Which importance score picks the best cubic operators

Example 1: the triplet CH₂BFSi (SMILES [C]=B[SiH2]F), in the valence orbitals of 6-31G

The triplet CH₂BFSi (SMILES [C]=B[SiH2]F). Its nuclei are fixed at these points, in Å:
C −0.312 −2.642 0
B 0.03 −1.335 0
Si 0.502 0.544 0
F −0.854 1.431 0
H5 1.19 1.021 −1.204
H6 1.19 1.021 1.204
We keep 20 electrons in 18 localized ROHF/6-31G valence orbitals of the triplet, freeze 16 core electrons and leave out everything beyond the span of the intrinsic atomic orbitals (built on a minimal ANO-RCC basis). Filled in Hartree–Fock: 1 = sp(C), 2 = σ(C–B), 3 = σ(B–Si), 4 = σ(Si–F), 5 = σ(Si–H5), 6 = σ(Si–H6), 7 = sp(F), 8 = p(F), 9 = pz(F). Half filled: 10 = π(C–B), 11 = πz(C–B). Empty: 12 = π*(C–B), 13 = πz*(C–B), 14 = σ*(C–B), 15 = σ*(B–Si), 16 = σ*(Si–F), 17 = σ*(Si–H5), 18 = σ*(Si–H6).

H is the Hamiltonian in these orbitals, defined by its integrals rounded to doubles, and E₀ is its lowest triplet energy, in this finite basis and not the continuum. Energies are in millihartree, measured from the Hartree–Fock energy, rounded to −451.82628 hartree. Hartree–Fock means the solution that our iterations reach, which need not be the lowest. Bounds are proved, rounding errors included, and other numbers are only computed. The bounds are rounded outwards, and the windows between them come from the printed numbers. A solve can stop short of its optimum, usually by under 0.1 millihartree, so two solves of the same program can differ slightly.

A lower bound L comes from a semidefinite program that writes H − L as a sum of squares, plus terms that vanish at this electron number and spin. The P, Q and G conditions supply the squares O†O in which O is a sum of terms a_p a_q (P), of terms a†_p a†_q (Q), or of terms a†_p a_q and a constant (G). The T2′ condition supplies (C + u)†(C + u) + (C + v)(C + v)†, whose three-body parts cancel. Here C is a sum of cubic terms a†_p a_q a_r, and u and v are sums of single annihilators. We take the state with S_z = S, and use the terms of T2′ that change S_z by ½. The dual program minimizes the energy over one- and two-electron density matrices that give the vanishing terms a zero mean and no allowed square a negative one. No real state need have these relaxed density matrices. A square's mean is a quadratic form in its coefficients, so each condition says that this form's matrix has no negative eigenvalue. To write it, we normal-order the terms with respect to Hartree–Fock, and count distinct products of spin-orbital operators as orthonormal.

An upper bound comes from a trial state, for which we try two or more choices of orbitals and starting point, suggested by a rough solve with T2′, and keep the most promising. Apart from the bound, we compute the state's second-order perturbation correction, from a random sample of its terms if there are too many to sum.

A selected-CI trial state of about 1 million determinants in localized orbitals gives E₀ ≤ −147.2, and second-order perturbation theory would lower its energy by 0.15. P, Q and G give E₀ ≥ −209.7, so the window between the bounds is 62.5 wide.

The whole T2′ matrix has rows for 18³ = 5832 index triples pqr. It gives E₀ ≥ −149.8, a window of 2.6. We now start from no triples, and add them in batches. In each round every score below proposes the remaining triples that it ranks highest, we solve with each proposal, and we keep the one that gains most. The batches' sizes are drawn at random, first as 2% to 4% of all triples and then as 45% to 90% of those that we have, and rounded to one figure. We stop once we have 97% of the whole matrix's gain, or when the next batch, before rounding, would take us past 70% of its triples. The triples pqr and prq go together, with the larger of their scores. We work out the scores with energies in hartree, and add 10⁻⁷ d_p d_q d_r to break ties. Here d_p is how far the trial state's occupation of p lies from Hartree–Fock's, plus 1 if p is half filled.
- least change: the least of d_p, d_q and d_r.
- median change: the median of d_p, d_q and d_r.
- product: d_p d_q d_r.
- occupied indices: how many of p, q and r are occupied in Hartree–Fock.
- occupied annihilators: how many of q and r are occupied in Hartree–Fock.
- exchange: the exchange integral (pq|qp) times d_r.
- amplitudes: the sum over s of the squared first-order amplitude (pq|sr)/(|f_p − f_q| + |f_s − f_r|), with f the diagonal of the spin-averaged Fock matrix, when q and r are occupied and p and s empty or the reverse.

In order of the orbitals, d = 0.938, 0.073, 0.037, 0.010, 0.025, 0.025, 0.002, 0.004, 0.003, 1.887, 1.048, 0.110, 0.062, 0.018, 0.020, 0.017, 0.026, 0.026.

Before trying a change, we find the lowest and the fifth-lowest eigenvalue of the enlarged T2′ matrix at the present relaxed density matrices, in thousandths. A negative eigenvalue is a violation, and any above −0.05 is shown as 0. For each proposal we also give its two highest triples, and its commonest patterns. A pattern such as e†ff says that p is an empty valence orbital and q and r are filled, and h is half filled.

Round 1, with a batch of at most 100 triples.
score | highest triples | patterns | lowest eigenvalue | fifth
least change | (10,10,10) (10,11,10) | h†fh 16%, f†fh 14% | −12.6 | −7.6
median change | (10,10,10) (10,11,10) | h†fh 34%, h†he 28%, f†hh 17% | −15.5 | −2.7
product | (10,10,10) (10,11,10) | h†fh 20%, h†he 18%, f†hh 11% | −17.2 | −8.8
occupied indices | (10,10,10) (10,11,10) | h†fh 34%, f†fh 24%, f†hh 18% | −6.8 | 0
occupied annihilators | (10,10,10) (10,11,10) | h†fh 26%, f†fh 16%, e†hh 15% | −10.2 | −4.8
exchange | (7,10,7) (4,10,4) | f†fh 36%, e†he 28%, f†ff 17% | −4.8 | 0
amplitudes | (12,10,10) (10,12,12) | f†ee 32%, e†fh 24%, h†ee 18% | −11.0 | −2.9
Gains (here and below, from the unrounded bounds), largest first: amplitudes 2.8, least change 1.1, product 1.1, occupied annihilators 0.84, median change 0.32, occupied indices 0.17, exchange 0.09.
The best proposal makes 99 triples and gives E₀ ≥ −206.9, a window of 59.7.

Round 2, with a batch of at most 80 triples.
score | highest triples | patterns | lowest eigenvalue | fifth
least change | (10,10,10) (10,11,10) | h†fh 20%, f†fh 15%, f†hh 10% | −20.3 | −12.8
median change | (10,10,10) (10,11,10) | h†fh 35%, h†he 30%, f†hh 19% | −11.5 | −4.7
product | (10,10,10) (10,11,10) | h†fh 20%, h†he 20%, f†fh 10% | −17.4 | −10.9
occupied indices | (10,10,10) (10,11,10) | h†fh 35%, f†fh 20%, f†hh 19% | −15.3 | −8.2
occupied annihilators | (10,10,10) (10,11,10) | h†fh 33%, f†fh 20%, f†hh 16% | −12.5 | −8.3
exchange | (7,10,7) (4,10,4) | f†fh 45%, e†he 28%, f†ff 21% | −16.9 | −5.1
amplitudes | (15,8,4) (8,16,15) | f†ee 47%, e†ff 34%, e†fh 13% | −4.1 | −1.9
Gains, largest first: least change 5.9, occupied indices 4.5, product 4.2, occupied annihilators 3.4, exchange 2.6, median change 1.6, amplitudes 1.4.
The best proposal makes 179 triples and gives E₀ ≥ −201.0, a window of 53.8.

Round 3, with a batch of at most 200 triples.
score | highest triples | patterns | lowest eigenvalue | fifth
least change | (2,1,1) (2,12,10) | f†fe 13%, f†fh 12%, f†he 10% | −23.4 | −15.1
median change | (10,13,10) (3,10,10) | h†fh 28%, h†he 24%, f†hh 14% | −11.3 | −7.5
product | (10,13,10) (3,10,10) | h†he 22%, h†fh 13%, f†fh 12% | −14.5 | −8.7
occupied indices | (3,10,10) (10,10,3) | f†fh 34%, h†fh 27%, h†ff 16% | −8.4 | −5.8
occupied annihilators | (3,10,10) (10,10,3) | h†fh 23%, f†fh 22%, e†fh 13% | −8.6 | −5.5
exchange | (7,10,7) (4,10,4) | f†fh 32%, f†ff 15%, e†he 12% | −11.0 | −5.9
amplitudes | (15,8,4) (8,16,15) | e†ff 36%, f†ee 34%, e†fh 15% | −9.7 | −7.8
Gains, largest first: least change 10.3, amplitudes 7.0, product 5.6, median change 4.8, exchange 4.5, occupied indices 3.1, occupied annihilators 3.1.
The best proposal makes 379 triples and gives E₀ ≥ −190.7, a window of 43.5.

Round 4, with a batch of at most 300 triples.
score | highest triples | patterns | lowest eigenvalue | fifth
least change | (3,13,12) (12,13,3) | e†fe 15%, e†he 14%, f†fe 12% | −9.5 | −7.8
median change | (10,18,10) (18,10,10) | f†fh 16%, h†fh 16%, h†he 13% | −7.5 | −5.7
product | (10,18,10) (18,10,10) | h†fh 15%, h†he 13%, f†fh 12% | −10.1 | −6.1
occupied indices | (6,10,10) (10,10,6) | f†fh 37%, f†ff 20%, h†ff 19% | −5.6 | −4.5
occupied annihilators | (18,10,10) (17,10,10) | f†fh 25%, e†fh 17%, h†fh 16% | −6.1 | −4.8
exchange | (7,10,7) (4,10,4) | f†fh 23%, e†he 20%, f†ff 16% | −10.1 | −5.3
amplitudes | (15,8,4) (8,16,15) | f†ee 42%, e†ff 28%, e†fh 15% | −20.0 | −12.4
Gains, largest first: amplitudes 12.5, exchange 4.6, product 3.6, least change 3.5, median change 2.9, occupied annihilators 2.0, occupied indices 1.2.
The best proposal makes 679 triples and gives E₀ ≥ −178.2, a window of 31.0.

Round 5, with a batch of at most 300 triples.
score | highest triples | patterns | lowest eigenvalue | fifth
least change | (3,13,12) (12,13,3) | e†fe 17%, e†he 16%, f†fe 12% | −10.5 | −8.1
median change | (10,18,10) (18,10,10) | f†fh 16%, h†fh 16%, h†he 13% | −9.4 | −5.0
product | (10,18,10) (18,10,10) | f†fh 15%, h†fh 15%, h†he 13% | −9.4 | −5.1
occupied indices | (6,10,10) (10,10,6) | f†fh 37%, f†ff 20%, h†ff 19% | −8.0 | −5.0
occupied annihilators | (18,10,10) (17,10,10) | f†fh 28%, h†fh 16%, e†fh 15% | −5.8 | −4.7
exchange | (7,10,7) (4,10,4) | f†fh 23%, e†he 20%, f†ff 17% | −11.3 | −6.2
amplitudes | (15,4,3) (18,6,4) | e†ff 41%, f†ee 34%, e†fh 17% | −5.0 | −3.6
Gains, largest first: exchange 5.0, amplitudes 4.3, least change 3.4, median change 3.1, product 3.1, occupied indices 2.6, occupied annihilators 1.8.
The best proposal makes 979 triples and gives E₀ ≥ −173.2, a window of 26.0.

Round 6, with a batch of at most 700 triples.
score | highest triples | patterns | lowest eigenvalue | fifth
least change | (3,13,12) (12,13,3) | e†fe 15%, f†fe 14% | −15.4 | −12.3
median change | (10,18,10) (18,10,10) | f†fh 14% | −10.5 | −6.7
product | (10,18,10) (18,10,10) | f†fh 13%, h†fe 13%, f†he 11% | −12.7 | −8.7
occupied indices | (6,10,10) (10,10,6) | f†ff 38%, f†fh 31%, h†ff 20% | −11.2 | −8.1
occupied annihilators | (18,10,10) (17,10,10) | f†fh 27%, e†fh 18%, f†ff 18% | −8.1 | −5.2
exchange | (5,15,10) (6,15,10) | f†fe 22%, e†fe 14%, f†he 12% | −20.6 | −14.5
amplitudes | (15,4,3) (18,6,4) | e†ff 45%, f†ee 32%, e†fh 18% | −6.0 | −4.5
Gains, largest first: exchange 13.8, least change 7.0, amplitudes 5.6, product 5.1, median change 4.6, occupied indices 4.6, occupied annihilators 3.6.
The best proposal makes 1679 triples and gives E₀ ≥ −159.4, a window of 12.2.

Round 7, with a batch of at most 1000 triples.
score | highest triples | patterns | lowest eigenvalue | fifth
least change | (3,13,12) (12,13,3) | e†fe 20%, f†fe 18%, e†ee 10% | −5.0 | −4.2
median change | (18,10,10) (17,10,10) | f†fe 13%, e†fe 10%, f†fh 10% | −6.2 | −3.5
product | (18,10,10) (17,10,10) | h†fe 15%, f†fh 12%, f†fe 10% | −5.8 | −3.9
occupied indices | (6,10,10) (5,10,10) | f†ff 58%, f†fh 19%, h†ff 14% | −3.7 | −1.7
occupied annihilators | (18,10,10) (17,10,10) | f†ff 28%, e†ff 21%, f†fh 19% | −3.5 | −2.5
exchange | (4,16,2) (16,4,2) | f†fe 18%, e†fe 18%, f†ff 15% | −5.6 | −3.7
amplitudes | (15,4,3) (18,6,4) | e†ff 41%, f†ee 28%, e†fh 10% | −5.0 | −3.0
Gains, largest first: exchange 4.7, amplitudes 4.4, least change 4.1, occupied annihilators 3.1, median change 3.0, product 2.9, occupied indices 2.1.
The best proposal makes 2678 triples and gives E₀ ≥ −154.7, a window of 7.5.

So 46% of the triples gain 55.0 of the possible 59.9, or 92%.

Example 2: Sc(CO)₂ with its C4–O5 bond stretched to 1.75 Å (quartet), in the valence orbitals of 6-31G

The definitions and methods carry over from above, with every symbol now referring to this example.

Sc(CO)₂, linear at the metal, with its C4–O5 bond stretched from 1.15 to 1.75 Å. Its nuclei are fixed at these points, in Å:
Sc 0 0 0.098
C2 0 0 2.118
O3 0 0 3.268
C4 0 0 −1.922
O5 0 0 −3.672
We keep 23 electrons in 22 localized ROHF/6-31G valence orbitals of the quartet, freeze 26 core electrons and leave out everything beyond the span of the intrinsic atomic orbitals (built on a minimal ANO-RCC basis, with no 4p shell on Sc). Filled in Hartree–Fock: 1 = σ(Sc–C2), 2 = σ(Sc–C4), 3 = σ(C2–O3), 4 = π(C2–O3), 5 = π′(C2–O3), 6 = sp(O3), 7 = σ(C4–O5), 8 = π(C4–O5), 9 = s(O5), 10 = p(O5). Half filled: 11 = sd(Sc), 12 = dπ(Sc) + p(C2) − p(O3), 13 = p(C4). Empty: 14 = dxy(Sc), 15 = dx²−y²(Sc), 16 = dπ(Sc), 17 = π*(Sc–C2), 18 = σ*(C2–Sc–C4), 19 = π*(C2–O3), 20 = σ*(C2–O3), 21 = σ*(C4–O5), 22 = π*(C4–O5).

H is the Hamiltonian in these orbitals, defined by its integrals rounded to doubles, and E₀ is its lowest quartet energy, in this finite basis and not the continuum. Energies are in millihartree, measured from the Hartree–Fock energy, rounded to −984.76818 hartree.

A selected-CI trial state of about 500,000 determinants in localized orbitals gives E₀ ≤ −294.2, and second-order perturbation theory would lower its energy by 1.9. P, Q and G give E₀ ≥ −386.1, so the window between the bounds is 91.9 wide.

The whole T2′ matrix has rows for 22³ = 10648 index triples pqr. It gives E₀ ≥ −306.9, a window of 12.7. We now start from no triples, and add them in batches. Here d_p is how far the trial state's occupation of p lies from Hartree–Fock's, plus 1 if p is half filled, and Γ_ps,qr = Σ_στ ⟨a†_pσ a†_sτ a_rτ a_qσ⟩ is the two-electron density matrix.
- integrals: the sum of (pq|sr)² over s ≠ r.
- discrepancy: the sum over s of the squared difference between the present relaxed Γ_ps,qr and the trial state's.
- weighted eigenvectors: the triple's diagonal element in the whole T2′ matrix at the present relaxed density matrices, times its squared coefficient in the ten lowest eigenvectors, each weighted by the size of its eigenvalue, and averaged over pqr and prq.
- random: a random number.

In order of the orbitals, d = 0.025, 0.029, 0.014, 0.033, 0.063, 0.004, 0.157, 0.297, 0.008, 0.072, 1.009, 1.003, 1.046, 0.001, 0.001, 0.026, 0.045, 0.026, 0.073, 0.021, 0.175, 0.299.

Round 1, with a batch of at most 400 triples.
score | highest triples | patterns | lowest eigenvalue | fifth
occupied indices | (13,13,13) (11,13,13) | h†fh 38%, f†fh 23%, f†hh 19% | 0 | 0
occupied annihilators | (13,13,13) (11,13,13) | h†fh 32%, f†hh 16%, e†hh 16% | −20.6 | −2.7
exchange | (3,13,3) (3,11,3) | f†fh 22%, e†he 14%, f†fe 10% | −20.4 | −8.9
integrals | (9,9,7) (9,21,9) | f†ff 20%, f†fe 20% | −27.2 | −19.7
discrepancy | (9,22,9) (6,22,6) | f†fe 20%, e†fe 15%, f†fh 15% | −10.8 | −3.5
weighted eigenvectors | (21,7,7) (2,22,22) | e†ff 11% | −53.6 | −39.9
random | (20,22,2) (2,13,7) | e†fe 16%, f†fe 16% | −1.1 | 0
Gains (here and below, from the unrounded bounds), largest first: weighted eigenvectors 17.0, integrals 13.7, exchange 1.4, discrepancy 0.40, occupied annihilators 0.12, random 0.01, occupied indices 0.00.
The best proposal makes 399 triples and gives E₀ ≥ −369.0, a window of 74.8.

Round 2, with a batch of at most 200 triples.
score | highest triples | patterns | lowest eigenvalue | fifth
occupied indices | (13,13,13) (13,13,11) | h†fh 51%, f†hh 28% | −8.5 | −6.6
occupied annihilators | (13,13,13) (13,13,11) | h†fh 37%, f†hh 20%, e†hh 14% | −9.6 | −6.5
exchange | (3,13,3) (3,11,3) | f†fh 27%, e†he 23% | −14.9 | −8.8
integrals | (9,9,7) (9,21,9) | f†fe 27%, f†ff 27%, e†he 11% | −14.0 | −10.2
discrepancy | (6,22,6) (9,22,9) | f†fe 26%, f†fh 18%, f†ff 18% | −10.3 | −7.9
weighted eigenvectors | (13,13,13) (12,22,19) | e†fh 12%, h†fh 11%, f†ee 11% | −21.9 | −17.2
random | (15,10,4) (22,21,11) | f†fe 16%, e†fe 16%, e†he 11% | −3.5 | −2.0
Gains, largest first: integrals 12.5, weighted eigenvectors 9.0, exchange 4.7, discrepancy 3.7, occupied annihilators 1.9, occupied indices 1.7, random 0.84.
The best proposal makes 598 triples and gives E₀ ≥ −356.5, a window of 62.3.

Round 3, with a batch of at most 400 triples.
score | highest triples | patterns | lowest eigenvalue | fifth
occupied indices | (13,13,13) (13,13,11) | h†fh 38%, f†fh 24%, f†hh 19% | −10.6 | −8.2
occupied annihilators | (13,13,13) (13,13,11) | h†fh 33%, f†hh 17%, e†fh 14% | −14.2 | −8.8
exchange | (3,13,3) (3,11,3) | f†fh 30%, e†fh 10%, f†he 10% | −16.3 | −10.1
integrals | (4,20,12) (12,20,4) | f†fe 17%, e†fe 17%, e†ee 17% | −13.4 | −11.5
discrepancy | (6,22,6) (3,22,3) | e†fe 22%, f†fe 14%, h†fe 13% | −13.9 | −9.9
weighted eigenvectors | (13,13,13) (12,22,19) | e†fh 15%, f†ee 10% | −35.8 | −22.1
random | (12,16,15) (3,7,4) | e†fe 20%, f†ff 15%, f†fe 13% | −7.0 | −3.1
Gains, largest first: integrals 18.0, weighted eigenvectors 14.6, discrepancy 7.5, exchange 6.6, occupied annihilators 5.2, occupied indices 4.0, random 2.2.
The best proposal makes 998 triples and gives E₀ ≥ −338.5, a window of 44.3.

Round 4, with a batch of at most 600 triples.
score | highest triples | patterns | lowest eigenvalue | fifth
occupied indices | (13,13,11) (12,13,13) | f†fh 36%, h†fh 26%, h†ff 18% | −11.4 | −4.9
occupied annihilators | (13,13,11) (12,13,13) | h†fh 25%, e†fh 21%, f†fh 20% | −16.8 | −6.8
exchange | (3,13,3) (3,11,3) | f†fh 24%, e†fh 16%, f†he 16% | −16.6 | −7.7
integrals | (3,20,6) (20,6,3) | e†fe 20%, f†fe 17%, f†ff 12% | −17.7 | −9.8
discrepancy | (6,22,6) (3,22,3) | e†fe 22%, f†ff 14%, e†fh 13% | −16.2 | −8.3
weighted eigenvectors | (21,13,13) (11,22,22) | e†fh 14%, f†ee 10% | −27.9 | −20.7
random | (4,11,5) (21,6,6) | f†fe 17%, e†fe 15% | −9.0 | −3.7
Gains, largest first: weighted eigenvectors 14.2, integrals 14.0, discrepancy 8.0, exchange 6.6, occupied annihilators 5.1, occupied indices 3.4, random 3.1.
The best proposal makes 1598 triples and gives E₀ ≥ −324.3, a window of 30.1.

Round 5, with a batch of at most 1000 triples.
score | highest triples | patterns | lowest eigenvalue | fifth
occupied indices | (13,11,11) (11,13,12) | f†fh 42%, h†ff 20%, f†ff 18% | −3.5 | −2.6
occupied annihilators | (13,11,11) (11,13,12) | f†fh 30%, e†fh 20%, h†ff 15% | −4.4 | −2.9
exchange | (3,13,3) (3,11,3) | f†fh 18%, e†he 14%, f†fe 12% | −6.8 | −4.7
integrals | (3,20,6) (20,6,3) | e†fe 20%, f†fe 17%, f†ff 10% | −8.7 | −6.6
discrepancy | (6,22,6) (5,22,5) | e†fe 16%, f†ff 14%, f†fe 14% | −9.2 | −6.6
weighted eigenvectors | (11,21,21) (16,19,11) | e†fe 14%, f†fe 11% | −15.6 | −11.7
random | (20,17,6) (16,9,4) | f†fe 18%, e†fe 16% | −4.0 | −2.6
Gains, largest first: integrals 11.2, weighted eigenvectors 10.7, discrepancy 7.3, exchange 4.5, random 2.9, occupied annihilators 2.7, occupied indices 2.2.
The best proposal makes 2598 triples and gives E₀ ≥ −313.1, a window of 18.9.

Round 6, with a batch of at most 2000 triples.
score | highest triples | patterns | lowest eigenvalue | fifth
occupied indices | (13,11,11) (11,13,12) | f†ff 38%, f†fh 23%, h†ff 12% | −3.2 | −2.3
occupied annihilators | (13,11,11) (11,13,12) | f†fh 23%, f†ff 21%, e†ff 18% | −3.5 | −2.5
exchange | (3,20,13) (20,13,3) | f†fe 15%, f†ff 11%, e†fe 11% | −5.1 | −3.1
integrals | (15,12,12) (12,18,18) | e†fe 16%, f†fe 15% | −6.8 | −4.4
discrepancy | (4,10,4) (6,10,6) | e†ff 15%, f†fe 14%, f†ee 11% | −7.6 | −4.9
weighted eigenvectors | (16,12,11) (21,16,10) | e†fe 13%, f†fe 13% | −10.1 | −6.9
random | (22,14,11) (14,20,11) | f†fe 20%, e†fe 13%, e†ff 10% | −3.8 | −2.2
Gains, largest first: integrals 5.1, discrepancy 4.7, weighted eigenvectors 4.2, exchange 2.7, random 2.1, occupied annihilators 2.0, occupied indices 1.5.
The best proposal makes 4597 triples and gives E₀ ≥ −307.9, a window of 13.7.

So 43% of the triples gain 78.2 of the possible 79.2, or 99%.